Free energy of the Blume–Capel model on the martini lattice

The infinite martini lattice has sites A, B, C and D in each cell (x,y). The bonds are A–B, A–C, A–D(0,−1), B–C, B–D(−1,0), C–D and their translates, where a bare letter means cell 0. Each site has a spin σ = +1, 0 or −1. The Boltzmann weight has a factor (2/3)^(σᵢσⱼ) for each bond and 5^(σᵢ²) for each site. Z sums these weights on a box of N sites with free boundaries. Bound p = lim (ln Z)/N, which is −βf per site.

Bounds are rounded outwards (lower ones down, upper ones up). Gaps and percentages come from the printed numbers.

Give the states +, 0, − independent probabilities (5/11, 1/11, 5/11) on every site. By Gibbs–Bogoliubov, p is at least any state's entropy plus its mean log weight, here 0.93477 + (10/11) ln 5, so p ≥ 2.3978.

Order the sites by y, then x, then letter, and write the weight as a product of one factor W per site, which depends on that site and on a few earlier ones, its shield. Summing over the last site turns its W into a number R(shield), and so on backwards, so each site multiplies Z by between min R and max R. Moving a positive factor from some sites in one W to their translates in another leaves p unchanged, and can make R more even. Each site is numbered 0, and its shield 1, 2, … is the first k of its list, but always includes those before the semicolon, with which it interacts.
A: D(0,−1); D(−1,0), D(1,−1), D(2,−1), D(3,−1), D(−2,0)
B: A, D(−1,0); D(1,−1), D(2,−1), D(3,−1), D(−2,0)
C: B, A; D(1,−1), D(−1,0), D(2,−1), D(3,−1)
D: C; D(1,−1), D(−1,0), D(2,−1), D(3,−1), D(−2,0)
Shield states are listed up to reversing all spins.

With nothing moved, only the sites that interact with site 0 matter.
A: W = (2/3)^(σ₀σ₁) · 5^(σ₀²), so R(+) = 10/3 + 1 + 15/2 = 71/6, R(0) = 2×5 + 1 = 11.
B: W = (2/3)^(σ₀σ₁ + σ₀σ₂) · 5^(σ₀²), so R(++) = 20/9 + 1 + 45/4 = 521/36, R(+0) = R(0+) = 10/3 + 1 + 15/2 = 71/6, R(+−) = R(00) = 2×5 + 1 = 11.
C: W = (2/3)^(σ₀σ₁ + σ₀σ₂) · 5^(σ₀²), so R(++) = 20/9 + 1 + 45/4 = 521/36, R(+0) = R(0+) = 10/3 + 1 + 15/2 = 71/6, R(+−) = R(00) = 2×5 + 1 = 11.
D: W = (2/3)^(σ₀σ₁) · 5^(σ₀²), so R(+) = 10/3 + 1 + 15/2 = 71/6, R(0) = 2×5 + 1 = 11.
Hence 11 × 11 × 11 × 11 ≤ e^(4p) ≤ 71/6 × 521/36 × 521/36 × 71/6, and 2.397 ≤ p ≤ 2.572.

At k = 1, move factors from 1 of A to 0 of D; 2 of C to 0 of A; 1 of C to 0 of B; 1 of D to 0 of C and 1,2 of C to 0,1 of B.
A: W = (2/3)^(σ₀σ₁) · 5^(σ₀²) · (13/14)^(σ₁²) · (15/14)^(σ₀²), so R(+) = 325/98 + 13/14 + 2925/392 = 4589/392, R(0) = 2×75/14 + 1 = 82/7.
B: W = (2/3)^(σ₀σ₁ + σ₀σ₂) · 5^(σ₀²) · (15/14)^(σ₀²) · (15/13)^(σ₀σ₁), so R(++) = 2.747 + 1 + 10.446 ≈ 14.19, R(+0) = 4.121 + 1 + 6.964 ≈ 12.09, R(+−) = 6.18 + 1 + 4.64 = 11.82, R(0+) = 3.57 + 1 + 8.04 = 12.61, R(00) = 2×5.357 + 1 ≈ 11.71.
C: W = (2/3)^(σ₀σ₁ + σ₀σ₂) · 5^(σ₀²) · (14/15)^(σ₁² + σ₂²) · (14/13)^(σ₀²) · (13/15)^(σ₁σ₂), so R(++) = 1.81 + 0.75 + 9.15 = 11.71, R(+0) = R(0+) = 3.35 + 0.93 + 7.54 = 11.82, R(+−) = 2×5.41 + 1.01 = 11.83, R(00) = 2×5.385 + 1 = 11.77.
D: W = (2/3)^(σ₀σ₁) · 5^(σ₀²) · (14/13)^(σ₀² − σ₁²), so R(+) = 10/3 + 13/14 + 15/2 = 247/21, R(0) = 2×70/13 + 1 = 153/13.
Hence, rounding outwards, 4589/392 × 11.71 × 11.70 × 247/21 ≤ e^(4p) ≤ 82/7 × 14.20 × 11.83 × 153/13, and 2.461 ≤ p ≤ 2.513.

At k = 2, move factors from 1 of A to 0 of D; 2 of B to 0 of D; 2 of C to 0 of A; 1 of C to 0 of B; 1 of D to 0 of C; 1,2 of A to 2,0 of D; 1,2 of B to 0,2 of A and 1,2 of C to 0,1 of B.
A: W = (2/3)^(σ₀σ₁) · 5^(σ₀²) · (13/14)^(σ₁²) · (15/14)^(σ₀²) · (32/31)^(σ₁σ₂) · (35/32)^(σ₀σ₂), so R(++) = 3.74 + 0.96 + 7.04 = 11.74, R(+0) = 3.32 + 0.93 + 7.46 = 11.71, R(+−) = 2.937 + 0.900 + 7.906 ≈ 11.74, R(0+) = 5.86 + 1 + 4.90 = 11.76, R(00) = 2×5.357 + 1 ≈ 11.71.
B: W = (2/3)^(σ₀σ₁ + σ₀σ₂) · 5^(σ₀²) · (13/14)^(σ₂²) · (15/14)^(σ₀²) · (32/35)^(σ₁σ₂) · (23/20)^(σ₀σ₁), so R(++) = 2.32 + 0.85 + 8.90 = 12.07, R(+0) = 4.1071 + 1 + 6.9876 ≈ 12.09, R(+−) = 6.257 + 1.016 + 4.731 ≈ 12.00, R(0+) = 3.32 + 0.93 + 7.46 = 11.71, R(00) = 2×5.357 + 1 ≈ 11.71.
C: W = (2/3)^(σ₀σ₁ + σ₀σ₂) · 5^(σ₀²) · (14/15)^(σ₁² + σ₂²) · (25/23)^(σ₀²) · (20/23)^(σ₁σ₂), so R(++) = 1.83 + 0.76 + 9.26 = 11.85, R(+0) = R(0+) = 3.38 + 0.93 + 7.61 = 11.92, R(+−) = 2×5.444 + 1.002 = 11.89, R(00) = 2×5.435 + 1 = 11.87.
D: W = (2/3)^(σ₀σ₁) · 5^(σ₀²) · (14/13)^(2σ₀²) · (23/25)^(σ₁²) · (31/32)^(σ₀σ₂), so R(++) = 3.45 + 0.92 + 8.26 = 12.63, R(+0) = 3.56 + 0.92 + 8.00 = 12.48, R(+−) = 3.67 + 0.92 + 7.75 = 12.34, R(0+) = 5.618 + 1 + 5.986 ≈ 12.60, R(00) = 2×5.80 + 1 = 12.60.
Hence, rounding outwards, 11.70 × 11.70 × 11.84 × 12.34 ≤ e^(4p) ≤ 11.76 × 12.10 × 11.93 × 12.63, and 2.475 ≤ p ≤ 2.494.

Next, arbitrary moved factors are optimized for each side separately, the lower one by a local search. The upper bound is then the Markov entropy decomposition, which replaces the entropy per site by that of a site given its shield. Gaps are relative to Δ = p − 2.1716, the gain over uniformly random states, which is 0.316 at the midpoint of the best bounds.
k | shield states | p ≥ | p ≤ | gap/Δ | time
1 | 14 | 2.465 | 2.508 | 14% | 0.1 s
2 | 20 | 2.4847 | 2.4902 | 1.7% | 0.1 s
3 | 56 | 2.48722 | 2.48770 | 0.15% | 0.2 s
4 | 164 | 2.48737 | 2.48755 | 0.057% | 0.2 s
5 | 488 | 2.487453 | 2.487468 | 0.0047% | 0.7 s
6 | 1,460 | 2.4874575 | 2.4874627 | 0.0016% | 6 s

The Bethe approximation, 2.4990, lies 3.7% of Δ above the best upper bound. At k = 5, the upper bound is 2.572 with nothing moved, 2.5588 with one-site factors, 2.487490 with pairs and 2.487468 with triples, as with all factors.

The local distribution that attains the k = 6 upper bound has, uncertified, ⟨σᵢσⱼ⟩ = −0.275 and ⟨σᵢ²⟩ = 0.923, against 0 and 0.909 in the product state. With the weight 5^(σᵢ²) changed to w^(σᵢ²), w = 1000/201 gives p ≤ 2.4828592 and w = 201/40 gives p ≤ 2.4920680. As p is convex in ln w, with slope ⟨σᵢ²⟩, chords to p ≥ 2.4874575 prove 0.9219 ≤ ⟨σᵢ²⟩ ≤ 0.9245, averaged over sites.